Slicing a valley into transverse oscillators

A particle in two dimensions has H = −∇² + V with V = 3x⁴ + (3x² + 1/2)²y² (ħ²/2m = 1). E₀ is its lowest energy. Bound E₀ from below by solving for y at fixed x, and from above by a trial state.

Bounds are rounded outwards (lower ones down, upper ones up). Gaps and percentages come from the rounded numbers as printed.

At fixed x the y oscillator has energy at least 3x² + 1/2. So E₀ is at least the lowest level of a particle on the line, for which now V = 3x⁴ + 3x² + 1/2. Its ground state is even, so work on x > 0. For real W(x), integrating ‖ψ′ + Wψ‖² by parts gives H = A†A + U, with A = d/dx + W and U = V + W′ − W² (W(0) = 0 leaves no boundary term). As A†A ≥ 0, E₀ ≥ inf U, and a number lies under U if the difference can be written with no negative term.

With W = ax, U = 3x⁴ + (3 − a²)x² + a + 1/2, and inf U is largest near a = 2.10. For W = 2x,
  W′ = 2 and W² = 4x²
  U = 3x⁴ − x² + 5/2
  U − 29/12 = 3x⁴ − x² + 1/12 = 3(x² − 1/6)² ≥ 0
so E₀ ≥ 29/12 > 2.41.

With W = bx² + ax, U = (3 − b²)x⁴ − 2abx³ + (3 − a²)x² + 2bx + a + 1/2, and inf U is largest near a = 2.08 and b = 0.415. For W = 2x²/5 + 21x/10,
  W′ = 4x/5 + 21/10 and W² = 4x⁴/25 + 42x³/25 + 441x²/100
  U = 71x⁴/25 − 42x³/25 − 141x²/100 + 4x/5 + 13/5
  U − 622/243 = (x − 2/3)²(71x²/25 + 373x/180 + 49/540) + 31x³/900 ≥ 0
so E₀ ≥ 622/243 > 2.55.

Upper bound, in the plane. Under ψ², let x and y be independent Gaussians with variances α and β, and means 0. The Gaussian has ⟨H⟩ = 1/(4α) + 1/(4β) + 9α² + β(27α² + 3α + 1/4), and α = 1/6 and β = 1/3 give E₀ ≤ 3/2 + 3/4 + 1/4 + 1/2 = 3.

So 2.55 ≤ E₀ ≤ 3.00, a gap of 16% of the zero-point energy. Numerically (uncertified) E₀ ≈ 2.837. On the same scale the lower bounds 2.41 and 2.55 miss it by 15% and 10%, and the upper by 5.7%. The problem on the line has its level near 2.697, so slicing causes 49% of the best lower bound's miss.